Replacing the long-range repulsion in a 12-dot piece of the triangular lattice by a short-range lower bound

The dots, with one orbital each, lie on a triangular grid:

 1   2
   3   4   5   6
     7       8   9
  10  11
    12

The 18 nearest-neighbour bonds are 1–2–3–4–5–6, 8–9, 10–11–12, 1–3, 2–4, 3–7, 4–7, 5–8, 6–8, 6–9, 7–10, 7–11 and 10–12. The Hamiltonian is H = −t Σ hᵢⱼ + U Σ nᵢ↑nᵢ↓ + Σ Vᵢⱼnᵢnⱼ, where hᵢⱼ = Σσ (c†ᵢσ cⱼσ + h.c.) hops along a bond. Here t = 1 and U = 20, so energies are in units of t. The last sum has each pair of dots once. At r spacings apart, Vᵢⱼ is 8/r rounded to 0.01.

E₀ is the lowest energy of this finite extended Hubbard model with four electrons. How much of the repulsion can a short-range model keep, while staying below it as an operator?

Bounds are rounded outwards (lower ones down, upper ones up), and the uniform repulsion W is rounded down. Errors come from the printed numbers.

Up to one-body terms the repulsion is ½Σᵢⱼ Vᵢⱼnᵢnⱼ, with Vᵢᵢ = U. Some of its rows are:
dot 1: 20.00, 8.00, 8.00, 4.62, 3.02, 2.22, 4.00, 2.31, 1.84, 3.02, 2.67, 2.22
dot 2: 8.00, 20.00, 8.00, 8.00, 4.62, 3.02, 4.62, 3.02, 2.31, 3.02, 3.02, 2.31
dot 3: 8.00, 8.00, 20.00, 8.00, 4.00, 2.67, 8.00, 3.02, 2.22, 4.62, 4.00, 3.02
dot 4: 4.62, 8.00, 8.00, 20.00, 8.00, 4.00, 8.00, 4.62, 3.02, 4.00, 4.62, 3.02
dot 5: 3.02, 4.62, 4.00, 8.00, 20.00, 8.00, 4.62, 8.00, 4.62, 3.02, 4.00, 2.67
dot 6: 2.22, 3.02, 2.67, 4.00, 8.00, 20.00, 3.02, 8.00, 8.00, 2.31, 3.02, 2.22

Put xᵢ = nᵢ − ρᵢ, with ρ = (0.73, 0.24, 0.2, 0.35, 0.24, 0.26, 0.17, 0.14, 0.65, 0.21, 0.13, 0.68) rounded from the density of H's numerical ground state, so that Σxᵢ = 0; all eigenvalues below are on such neutral vectors. If V − W is positive semidefinite on them, dropping ½x·(V − W)x can only lower the energy. This is Onsager's argument, and it leaves the repulsion W and a one-body potential. The simpler model's ground state, tried in the full H, also gives an upper bound. A uniform on-site W can be as large as V's least eigenvalue, 8.882, whose charge pattern is (0.11, −0.28, 0.04, 0.57, −0.41, 0.21, −0.48, 0.14, −0.14, 0.22, 0.18, −0.16). With W = 8.88, the dropped term's mean in H's numerical ground state is spread over V's eigenvectors as follows.

eigenvalue v | ⟨x²⟩ along it | ½(v − 8.88)⟨x²⟩
8.882 | 0.2871 | 0.0003
9.412 | 0.2728 | 0.073
10.545 | 0.3278 | 0.273
11.376 | 0.2315 | 0.289
11.501 | 0.2036 | 0.267
12.417 | 0.1648 | 0.291
12.823 | 0.2815 | 0.555
15.052 | 0.1729 | 0.534
18.291 | 0.1225 | 0.576
28.121 | 0.0360 | 0.346
31.299 | 0.0546 | 0.612

A small semidefinite program then chooses, for each of three ranges, a W that is positive semidefinite on neutral vectors and makes that mean nearly least, and V − W ⪰ 0 is checked exactly after rounding. The longest-ranged W is not shown. The table has each entry where some W isn't 0.

dot or pair | V | W on-site | W up to one bond
1 | 20.00 | 10.58 | 16.23
2 | 20.00 | 10.58 | 15.07
3 | 20.00 | 10.02 | 14.65
4 | 20.00 | 7.77 | 12.18
5 | 20.00 | 6.78 | 13.39
6 | 20.00 | 11.00 | 14.72
7 | 20.00 | 6.67 | 13.61
8 | 20.00 | 10.89 | 13.46
9 | 20.00 | 10.29 | 14.74
10 | 20.00 | 10.76 | 12.96
11 | 20.00 | 10.01 | 13.15
12 | 20.00 | 11.01 | 15.34
1–2 | 8.00 | 0 | 4.09
1–3 | 8.00 | 0 | 4.00
2–3 | 8.00 | 0 | 3.58
2–4 | 8.00 | 0 | 2.10
3–4 | 8.00 | 0 | 2.35
3–7 | 8.00 | 0 | 2.70
4–5 | 8.00 | 0 | 1.90
4–7 | 8.00 | 0 | 1.93
5–6 | 8.00 | 0 | 2.78
5–8 | 8.00 | 0 | 2.40
6–8 | 8.00 | 0 | 2.60
6–9 | 8.00 | 0 | 2.97
7–10 | 8.00 | 0 | 2.19
7–11 | 8.00 | 0 | 2.07
8–9 | 8.00 | 0 | 2.62
10–11 | 8.00 | 0 | 1.88
10–12 | 8.00 | 0 | 2.64
11–12 | 8.00 | 0 | 2.74

Each interacting model's energy is certified by Cholesky factorization in every spin sector, in about 2.0 s. The best determinant found, with Sᶻ = 1, gives 12.358, which is 0.447 above the last row's upper bound. Errors are measured from that bound, as shares of this correlation energy.

W | largest eigenvalue of V − W | dropped term's mean in H's state | Σ⟨nᵢ↑nᵢ↓⟩ in the simpler model | E₀ ≥ | E₀ ≤ | lower bound's error
none (Hartree) | 31.30 | 13.385 | 0.62 | −12.582 | 26.237 | 5479%
uniform on-site | 22.42 | 3.816 | 0.08 | 6.142 | 16.187 | 1291%
on-site | 21.35 | 2.916 | 0.06 | 7.675 | 15.585 | 948%
up to one bond | 10.38 | 0.840 | 0.02 | 10.876 | 12.148 | 232%
up to two bonds | 3.77 | 0.333 | 0.02 | 11.551 | 11.942 | 81%
all of V | 0.00 | 0.000 | 0.01 | 11.910 | 11.911 | –

A lower bound loses the dropped mean plus whatever the simpler model gains by relaxing: in the row “uniform on-site”, 3.816 + 1.953 = 5.769. Cutting V off in the fluctuations x, while keeping the one-body potential, isn't safe. Taking U alone or U and the bonds' Vᵢⱼ as W leaves least eigenvalues of −11.12 and −11.29 in V − W, and gives energies of about 17.428 and 11.580, the first of which is above E₀. The uniform model's lowest state is a singlet, while the full model's is a triplet.